Three neutrons in the 0g9/2 shell with pairing and a quadrupole force: bounds on the lowest I = 9/2 level

Three neutrons occupy one j = 9/2 orbit, a finite basis of 10 states, as in the simplest model of ⁷¹Ni on a ⁶⁸Ni core. In MeV,
H = −5 n₀ − 0.65 n₂ − 0.02 n₄ + 0.48 n₆ + 0.18 n₈,
where n_J counts the pairs of angular momentum J = 0, 2, …, 8. The pair energies are those of a quadrupole–quadrupole attraction, rounded, with a further 4 MeV of attraction for J = 0. Bound E, the lowest of the two levels with total spin I = 9/2.

Bounds are rounded outwards (lower ones down, upper ones up), and the certificate's collected terms down. Gaps and percentages come from the printed numbers.

⟨H⟩ depends only on the mean n_J ≥ 0, so minimizing it under any conditions that every state obeys bounds E from below. There are 3·2/2 = 3 pairs, so E ≥ 3·(−5) = −15. Written as a sum over pairs, I² fixes X = 6 n₂ + 20 n₄ + 42 n₆ + 72 n₈ at I(I + 1) + 3·1·j(j + 1) = 99/4 + 297/4 = 99. These sum rules give −7.88, at n₀ = 13/8 and n₈ = 11/8.

The square of the rank-k multipole operator (k = 2, …, 9) can't be negative. Recoupled into pairs, it is G_k = 3 + 2 Σ R_k(J) n_J ≥ 0, with R_k(J) = −10{9/2 9/2 J; 9/2 9/2 k} (a 6j symbol). With v particles unpaired (the seniority), the quasi-spin Casimir gives n₀ = (3 − v)(9 − v)/20. The levels divide into 1 with v = 1 and 1 with v = 3, so n₀ ≤ 4/5.

Of these 9 inequalities the minimum violates five. Each step imposes the violated one that raises the bound most. Only the closest runners-up are named, and bounds come from the unrounded minima.
1. Imposing n₀ ≤ 4/5 gives E ≥ −4.36, at n₀ = 4/5, n₂ = 9/10 and n₈ = 13/10. In its place, G₃ (which was −1.6) would give −5.67, G₅ (which was −0.90) would give −6.44 and G₉ (which was −0.25) would give −7.14.
2. G₃ = 3 − (858 n₀ + 299 n₂ − 347 n₄ − 160 n₆ + 420 n₈)/429 is −0.5 there. Imposing G₃ ≥ 0 gives E ≥ −4.21, at n₀ = 4/5, n₂ ≈ 0.648, n₄ ≈ 0.319 and n₈ ≈ 1.23.
Now all 9 hold. For a certificate, subtract the conditions with rounded multipliers, collect terms, and give all 3 pairs the lowest coefficient:
H ≥ H − 3.89 (4/5 − n₀) − 0.29 G₃ − 0.0138 (X − 99)
≥ −2.616 − 0.530 n₀ − 0.531 n₂ − 0.531 n₄ − 0.208 n₆ − 0.530 n₈
≥ −2.616 − 3·0.531 ≥ −4.21.
Leaving out one group at a time, the linear program falls to −5.66 without seniority and to −4.36 without the odd-rank G_k, and can spare the even-rank G_k.

Trial states in this sector bound E from above. The one of seniority 1, with n_J ≈ 0.80, 0.25, 0.45, 0.65, 0.85, gives E ≤ −3.70. One of greatest G₂, with n_J ≈ 0.75, 0.17, 0.86, 0.23, 0.98, gives E ≤ −3.59. The best I = 9/2 vector in 7 determinants (5 ms), with n_J ≈ 0.80, 0.23, 0.56, 0.52, 0.90, gives E ≤ −3.72. The best vector's excess of 0.49 MeV over −4.21 comes from the certificate's terms (multiplier times value in the unrounded state), led by 0.29·1.02 for G₃ (60%), 0.323·0.515 for n₆ (34%) and 3.89·0.00411 for (4/5 − n₀) (3%). The other 3% is rounding and smaller terms.

For O of the form a†a†a† (T1) or a†a†a (T2), the three-body terms of O†O + OO† ≥ 0 cancel, which leaves 22 matrix conditions on the n_J, of size ≤ 5. Step 2 violates four, above all T2 at rank 3/2. That one implies −94 n₀ + 13 n₂ + 219 n₄ + 192 n₆ − 54 n₈ ≥ 0, where step 2 has −63, and this cut alone gives −4.08. With all 22, a minimum (uncertified) has n_J ≈ 0.80, 0.40, 0.64, 0.00, 1.16.
conditions | E ≥ | gap | time
sum rules | −7.88 | 110% | <1 ms
linear program | −4.21 | 13% | <1 ms
+ T1 | −4.21 | 13% | 20 ms
+ T2 | −4.07 | 9.3% | 50 ms
Gaps to the upper bound are shares of the 3.78 MeV of binding below 0.06, the mean energy of all states. So −4.07 ≤ E ≤ −3.72 MeV, with the lower bound from the T2 row, whose own certificate isn't printed.

Nearby spins have these numbers of levels, two lower bounds and upper bound.
I | levels | linear program | + T1, T2 | E ≤
3/2 | 1 | −1.20 | −0.95 | 0.35
5/2 | 1 | −1.14 | −0.99 | 0.21
7/2 | 1 | −1.05 | −0.92 | −0.84
9/2 | 2 | −4.21 | −4.07 | −3.72
11/2 | 1 | −0.80 | −0.68 | −0.02
13/2 | 1 | −0.63 | −0.47 | −0.02
15/2 | 1 | −0.45 | −0.22 | 1.04
17/2 | 1 | −0.23 | 0.05 | 0.53
The ground state lies at or below −3.72. Run on all 9 possible spins, listed or not, the linear program proves that it has I = 9/2, the least bound among the rest being −1.20 at I = 3/2.